Density-matrix bounds for HAlS as S–Al–H bends, (6e, 5o)

The model geometry is linear, with these bond lengths in Å: Al–S 2.00; Al–H 1.57. From there the angle S–Al–H is set to θ = 90°, 105°, 120°, 135°, 150°, 165° and 180°. At each point H is the Coulomb Hamiltonian of 6 electrons in the 5 natural orbitals of a ¹A′ CASSCF/cc-pVDZ solution, with 12 inner orbitals (10 a′, 2 a″) kept full. This finite model is defined by its integrals in double precision, and its lower bounds say nothing about the continuum.

Orbitals at 165° (Cs labels; main atomic weights):
1 (a′): on S; S 3s 46%, S 3p 46%
2 (a″): π(Al–S); S 3p 81%, Al 3p 18%
3 (a′): mixed; S 3p 72%, Al 3p 13%
4 (a′): mixed; Al 3p 38%, S 3p 24%, non-valence 19%
5 (a″): π*(Al–S); Al 3p 54%, S 3p 17%, non-valence 29%

E(θ) is H's lowest singlet eigenvalue, in millihartree (mEh) from −640.045 hartree. The correlation energy will mean its depth below the restricted Hartree–Fock solution of H that is reached from Φ, the closed-shell determinant of these orbitals with most weight in that state. How do the lower bounds hold up along this path, and do MP2 or coupled cluster fall below them?

Energy bounds are rounded outwards (lower ones down, upper ones up), and MP2, CCSD and CCSD(T) energies towards E. The bounds' gaps, and the percentages that follow, come from the printed numbers.

⟨H⟩ is linear in the one- and two-electron density matrices (the moments), so its minimum under conditions that every state obeys is a lower bound, here certified in interval arithmetic. The minimizing moments are called the optimum. With annihilators a, occupations n = a†a and their total N, ⟨B†B⟩ ≥ 0 for any linear combination B of monomials aa (D), a†a† (Q) or a†a (G). For aaa (T1) or a†aa (T2), the three-electron terms cancel in ⟨B†B + BB†⟩ ≥ 0. The moments are spin-invariant, and obey the sum rules ⟨X(N − 6)⟩ = ⟨XS_z⟩ = 0 for X = 1 or a†a.

Full CI gives the trial state Ψ (¹A′), which is numerically exact, so the gaps below are the lower bounds' own slack.
θ | natural occupations | weight of Φ | correlation energy | E ≤
90° | 2.00 1.97 1.78 0.22 0.03 | 0.88 | 59.0 | 23.993
105° | 2.00 1.97 1.86 0.14 0.04 | 0.91 | 52.3 | 5.503
120° | 2.00 1.97 1.91 0.09 0.04 | 0.94 | 46.9 | −10.867
135° | 2.00 1.97 1.93 0.07 0.04 | 0.95 | 42.8 | −23.683
150° | 2.00 1.97 1.95 0.05 0.04 | 0.96 | 39.5 | −32.573
165° | 2.00 1.97 1.96 0.04 0.03 | 0.96 | 37.0 | −37.401
180° | 2.00 1.97 1.97 0.03 0.03 | 0.97 | 34.9 | −37.984

Lower bounds, with each gap as a share of the correlation energy:
θ | DQ | DQG | DQG+T1 | DQG+T1+T2
90° | −67.5 (155%) | 21.04 (5.0%) | 22.632 (2.3%) | 23.882 (0.19%)
105° | −91.2 (185%) | 2.92 (4.9%) | 4.163 (2.6%) | 5.386 (0.22%)
120° | −105.2 (201%) | −12.98 (4.5%) | −12.014 (2.4%) | −10.976 (0.23%)
135° | −113.0 (209%) | −25.442 (4.1%) | −24.616 (2.2%) | −23.775 (0.21%)
150° | −116.2 (212%) | −34.097 (3.9%) | −33.332 (1.9%) | −32.651 (0.20%)
165° | −115.6 (211%) | −38.782 (3.7%) | −38.035 (1.7%) | −37.467 (0.18%)
180° | −111.3 (210%) | −39.282 (3.7%) | −38.525 (1.6%) | −38.041 (0.16%)
mean seconds | 0.05 | 0.09 | 0.1 | 0.3

Next is the DQG optimum, uncertified. An eigenvalue is the least value of a condition's mean square over B with coefficients of norm 1 (– if above −10⁻⁵).
θ | DQG gap | largest difference from Ψ's occupations | T1 eigenvalue | T2 eigenvalue | gap closed by T1
90° | 2.953 | 0.011 | −0.0058 | −0.011 | 54%
105° | 2.583 | 0.012 | −0.0061 | −0.011 | 48%
120° | 2.113 | 0.0086 | −0.0046 | −0.0075 | 46%
135° | 1.759 | 0.0059 | −0.0042 | −0.0062 | 47%
150° | 1.524 | 0.0043 | −0.0040 | −0.0060 | 50%
165° | 1.381 | 0.0031 | −0.0035 | −0.0053 | 54%
180° | 1.298 | 0.0025 | −0.0031 | −0.0048 | 58%

At 90°, where the DQG gap is largest in mEh, Ψ has the leading weights |22200⟩ 0.877, |22020⟩ 0.10, |21111⟩ 0.013 (digits are occupations of that point's natural orbitals, in order). The DQG optimum violates T2, for example on orbitals 2 [π(Al–S)], 3 [in-plane π(Al–S)] and 5 [π*(Al–S)]. Take B₁ = a†₅↓a₅↑a₂↑ and B₂ = a†₃↓a₃↑a₂↑ (braces are anticommutators).
rounded mean of | Ψ | DQG
{B₁†, B₁} = n₂↑n₅↑(1−n₅↓) + (1−n₂↑)(1−n₅↑)n₅↓ = n₅↓ + n₂↑n₅↑ − n₂↑n₅↓ − n₅↑n₅↓ | 0.0020 | 0.0009
{B₂†, B₂} = n₂↑n₃↑(1−n₃↓) + (1−n₂↑)(1−n₃↑)n₃↓ | 0.0026 | 0.0001
{B₁†, B₂} = [n₂↑ + (1−n₂↑)]a†₃↓a†₅↑a₅↓a₃↑ = a†₃↓a†₅↑a₅↓a₃↑ | 0.0021 | 0.0035
In the last column the cross term's size exceeds the Cauchy–Schwarz limit √(0.0009×0.0001) = 0.0003. For B = B₁ − B₂, ⟨B†B + BB†⟩ = 0.0009 + 0.0001 − 2×0.0035 = −0.0060, against 0.0004 in Ψ. Alone, this 2×2 block gives E ≥ 21.42, closing 13% of the gap.

That optimum also violates T1, for example on orbitals 3 [in-plane π(Al–S)], 4 [in-plane π*(Al–S)] and 5 [π*(Al–S)]. Take B₁ = a₅↓a₄↑a₃↑ and B₂ = a₅↑a₄↑a₃↓.
rounded mean of | Ψ | DQG
{B₁†, B₁} = n₃↑n₄↑n₅↓ + (1−n₃↑)(1−n₄↑)(1−n₅↓) = 1 − n₃↑ − n₄↑ − n₅↓ + n₃↑n₄↑ + n₃↑n₅↓ + n₄↑n₅↓ | 0.0021 | 0.0016
{B₂†, B₂} = n₃↓n₄↑n₅↑ + (1−n₃↓)(1−n₄↑)(1−n₅↑) | 0.0024 | 0.0003
{B₁†, B₂} = [n₄↑ + (1−n₄↑)]a†₃↑a†₅↓a₅↑a₃↓ = a†₃↑a†₅↓a₅↑a₃↓ | 0.0021 | 0.0035
In the last column the cross term's size exceeds the Cauchy–Schwarz limit √(0.0016×0.0003) = 0.0007. For B = B₁ − B₂, ⟨B†B + BB†⟩ = 0.0016 + 0.0003 − 2×0.0035 = −0.0051, against 0.0003 in Ψ. Alone, this 2×2 block gives E ≥ 21.30, closing 8.8% of the gap.

At 165°, Ψ has the leading weights |22200⟩ 0.963, |21111⟩ 0.013, |22020⟩ 0.012. The DQG optimum violates T2, for example on orbitals 2 [π(Al–S)], 3, 4 [mixed] and 5 [π*(Al–S)]. Take B₁ = a†₄↓a₅↑a₄↑ and B₂ = a†₂↓a₄↑a₃↑.
rounded mean of | Ψ | DQG
{B₁†, B₁} = n₄↑(1−n₄↓)n₅↑ + (1−n₄↑)n₄↓(1−n₅↑) = n₄↓ − n₄↑n₄↓ + n₄↑n₅↑ − n₄↓n₅↑ | 0.0047 | 0.0049
{B₂†, B₂} = (1−n₂↓)n₃↑n₄↑ + n₂↓(1−n₃↑)(1−n₄↑) | 0.0023 | 0.0002
{B₁†, B₂} = −[n₄↑ + (1−n₄↑)]a†₂↓a†₅↑a₄↓a₃↑ = −a†₂↓a†₅↑a₄↓a₃↑ | 0.0026 | 0.0038
In the last column the cross term's size exceeds the Cauchy–Schwarz limit √(0.0049×0.0002) = 0.0010. For B = B₁ − B₂, ⟨B†B + BB†⟩ = 0.0049 + 0.0002 − 2×0.0038 = −0.0025, against 0.0018 in Ψ. Alone, this 2×2 block gives E ≥ −38.662, closing 8.7% of the gap.

That optimum also violates T1, for example on orbitals 2 [π(Al–S)], 3, 4 [mixed] and 5 [π*(Al–S)]. Take B₁ = a₄↓a₄↑a₂↑ and B₂ = a₅↑a₄↑a₃↓.
rounded mean of | Ψ | DQG
{B₁†, B₁} = n₂↑n₄↑n₄↓ + (1−n₂↑)(1−n₄↑)(1−n₄↓) = 1 − n₂↑ − n₄↑ − n₄↓ + n₂↑n₄↑ + n₂↑n₄↓ + n₄↑n₄↓ | 0.0199 | 0.0213
{B₂†, B₂} = n₃↓n₄↑n₅↑ + (1−n₃↓)(1−n₄↑)(1−n₅↑) | 0.0047 | 0.0041
{B₁†, B₂} = [n₄↑ + (1−n₄↑)]a†₂↑a†₄↓a₅↑a₃↓ = a†₂↑a†₄↓a₅↑a₃↓ | 0.0094 | 0.0106
In the last column the cross term's size exceeds the Cauchy–Schwarz limit √(0.0213×0.0041) = 0.0093. For B = B₁ − 2B₂, ⟨B†B + BB†⟩ = 0.0213 + 4×0.0041 − 4×0.0106 = −0.0047, against 0.0011 in Ψ. Alone, this 2×2 block gives E ≥ −38.709, closing 5.3% of the gap.

At 180°, Ψ has the leading weights |22200⟩ 0.968, |21111⟩ 0.012, |22020⟩ 0.0091. The DQG optimum violates T2, for example on orbitals 2 [π(Al–S)], 3 [on S], 4 [mixed] and 5 [π*(Al–S)]. Take B₁ = a†₄↓a₅↑a₄↑ and B₂ = a†₂↓a₄↑a₃↑.
rounded mean of | Ψ | DQG
{B₁†, B₁} = n₄↑(1−n₄↓)n₅↑ + (1−n₄↑)n₄↓(1−n₅↑) = n₄↓ − n₄↑n₄↓ + n₄↑n₅↑ − n₄↓n₅↑ | 0.0045 | 0.0044
{B₂†, B₂} = (1−n₂↓)n₃↑n₄↑ + n₂↓(1−n₃↑)(1−n₄↑) | 0.0025 | 0.0005
{B₁†, B₂} = −[n₄↑ + (1−n₄↑)]a†₂↓a†₅↑a₄↓a₃↑ = −a†₂↓a†₅↑a₄↓a₃↑ | 0.0026 | 0.0035
In the last column the cross term's size exceeds the Cauchy–Schwarz limit √(0.0044×0.0005) = 0.0015. For B = B₁ − B₂, ⟨B†B + BB†⟩ = 0.0044 + 0.0005 − 2×0.0035 = −0.0021, against 0.0018 in Ψ. Alone, this 2×2 block, the better of two tried, gives E ≥ −39.183, closing 7.6% of the gap.

MP2, CCSD (iterated from the CISD amplitudes) and CCSD(T) are floating-point values for the same H, on the restricted Hartree–Fock solution that Φ relaxes to.
θ | HOMO–LUMO gap (hartree) | MP2 | CCSD | CCSD(T)
90° | 0.31 | 42.8 | 24.67 | 24.21
105° | 0.37 | 19.8 | 6.50 | 5.78
120° | 0.42 | 0.8 | −9.92 | −10.60
135° | 0.47 | −13.7 | −22.93 | −23.46
150° | 0.53 | −23.7 | −32.01 | −32.392
165° | 0.59 | −29.3 | −36.99 | −37.258
180° | 0.64 | −30.4 | −37.69 | −37.869
All the values shown lie above the upper bounds, and so above E.

One point's lower bound and another's upper bound enclose E(90°) − E(180°), which the trial energies put at 61.977.
conditions | at least | at most | width over that
DQG | 21.04 − (−37.984) = 59.024 | 23.993 − (−39.282) = 63.275 | 6.9%
DQG+T1 | 22.632 − (−37.984) = 60.616 | 23.993 − (−38.525) = 62.518 | 3.1%
DQG+T1+T2 | 23.882 − (−37.984) = 61.866 | 23.993 − (−38.041) = 62.034 | 0.27%
DQG+T1+T2 proves that 180° is the lowest of these points in this orbital space, whereas DQG+T1 cannot rule out 165°.